Replacing the long-range repulsion in a C₈H₄ hydrocarbon with two triangles and one pentagon by a short-range lower bound

The molecule is C₈H₄, with the SMILES C=C1C2=C1C1=CC1=C2. Its eight carbons, numbered in that order, have one π orbital each, and the 10 bonds are 1–2–…–8, 2–4, 3–8 and 5–7. The Hamiltonian is H = −Σ tᵢⱼhᵢⱼ + U Σ nᵢ↑nᵢ↓ + Σ Vᵢⱼ(nᵢ − 1)(nⱼ − 1), where hᵢⱼ = Σσ (c†ᵢσ cⱼσ + h.c.) hops along a bond. The hopping tᵢⱼ is 2.6 eV on 1–2, 2.2 eV on 2–3, 2–4 and 5–7, and 2.4 eV on the other bonds, with U = 8 eV. The geometry is idealized as flat, with bonds of 1.4 Å, regular rings and radial bonds from the rings. The last sum has each pair of atoms once. At r Å apart, Vᵢⱼ is the screened form U/(2√(1 + 0.6117r²)) rounded to 0.01 eV, which at the shortest distances gives 2.70 eV at 1.40 Å, 1.97 eV at 2.265 Å and 1.71 eV at 2.70 Å.

E₀ is the lowest energy of this finite Pariser–Parr–Pople model with eight π electrons. How much of the repulsion can a short-range model keep, while staying below it as an operator?

Bounds are rounded outwards (lower ones down, upper ones up), and the uniform repulsion W is rounded down. Errors come from the printed numbers.

Up to one-body terms the repulsion is ½Σᵢⱼ Vᵢⱼnᵢnⱼ, with Vᵢᵢ = U. Its rows are:
atom 1: 8.00, 2.70, 1.71, 1.71, 1.19, 0.91, 1.04, 1.19
atom 2: 2.70, 8.00, 2.70, 2.70, 1.67, 1.18, 1.42, 1.67
atom 3: 1.71, 2.70, 8.00, 2.70, 1.97, 1.42, 1.97, 2.70
atom 4: 1.71, 2.70, 2.70, 8.00, 2.70, 1.67, 1.97, 1.97
atom 5: 1.19, 1.67, 1.97, 2.70, 8.00, 2.70, 2.70, 1.97
atom 6: 0.91, 1.18, 1.42, 1.67, 2.70, 8.00, 2.70, 1.67
atom 7: 1.04, 1.42, 1.97, 1.97, 2.70, 2.70, 8.00, 2.70
atom 8: 1.19, 1.67, 2.70, 1.97, 1.97, 1.67, 2.70, 8.00

Put xᵢ = nᵢ − ρᵢ, with ρ = (1.11, 1, 0.95, 1.06, 0.97, 0.85, 0.95, 1.11) rounded from the density of H's numerical ground state, so that Σxᵢ = 0; all eigenvalues below are on such neutral vectors. If V − W is positive semidefinite on them, dropping ½x·(V − W)x can only lower the energy. This is Onsager's argument, and it leaves the repulsion W and a one-body potential. The simpler model's ground state, tried in the full H, also gives an upper bound. A uniform on-site W can be as large as V's least eigenvalue, 4.699 eV, whose charge pattern is (0.24, −0.56, 0.32, 0.40, −0.41, 0.05, 0.30, −0.33). With W = 4.69 eV, the dropped term's mean in H's numerical ground state is spread over V's eigenvectors as follows.

eigenvalue v | ⟨x²⟩ along it | ½(v − 4.69)⟨x²⟩
4.699 | 0.5293 | 0.002
4.773 | 0.6404 | 0.027
4.977 | 0.4848 | 0.070
5.295 | 0.4853 | 0.147
6.357 | 0.3018 | 0.252
6.946 | 0.2384 | 0.269
9.128 | 0.1206 | 0.268

A small semidefinite program then chooses, for each of two ranges, a W that is positive semidefinite on neutral vectors and makes that mean nearly least, and V − W ⪰ 0 is checked exactly after rounding. The table has each entry where some W isn't 0.

atom or pair | V | W on-site | W up to one bond
1 | 8.00 | 5.97 | 6.38
2 | 8.00 | 4.21 | 5.25
3 | 8.00 | 4.78 | 5.53
4 | 8.00 | 4.75 | 5.82
5 | 8.00 | 4.74 | 6.12
6 | 8.00 | 5.02 | 6.31
7 | 8.00 | 4.81 | 5.54
8 | 8.00 | 4.48 | 5.89
1–2 | 2.70 | 0 | 0.59
2–3 | 2.70 | 0 | 0.36
2–4 | 2.70 | 0 | 0.52
3–4 | 2.70 | 0 | 0.53
3–8 | 2.70 | 0 | 0.63
4–5 | 2.70 | 0 | 0.78
5–6 | 2.70 | 0 | 1.11
5–7 | 2.70 | 0 | 0.64
6–7 | 2.70 | 0 | 0.79
7–8 | 2.70 | 0 | 0.49

Each interacting model's energy is certified by Cholesky factorization in every spin sector, in about 2.8 s. The best determinant found gives −15.730 eV, which is 1.583 eV above the last row's upper bound. Errors are measured from that bound, as shares of this correlation energy.

W | largest eigenvalue of V − W | dropped term's mean in H's state | Σ⟨nᵢ↑nᵢ↓⟩ in the simpler model | E₀ ≥ | E₀ ≤ | lower bound's error
none (Hartree) | 9.13 | 7.601 | 2.01 | −26.523 | −15.671 | 582%
uniform on-site | 4.44 | 1.035 | 1.51 | −18.409 | −17.246 | 69%
on-site | 4.22 | 0.852 | 1.49 | −18.217 | −17.257 | 57%
up to one bond | 2.20 | 0.249 | 1.45 | −17.570 | −17.306 | 16%
all of V | 0.00 | 0.000 | 1.43 | −17.314 | −17.313 | –

Cutting V off in the fluctuations x, while keeping the one-body potential, isn't safe. Taking U alone or U and the bonds' Vᵢⱼ as W leaves least eigenvalues of −3.30 and −4.53 eV in V − W, and gives energies of about −14.100 and −17.163 eV, both above E₀.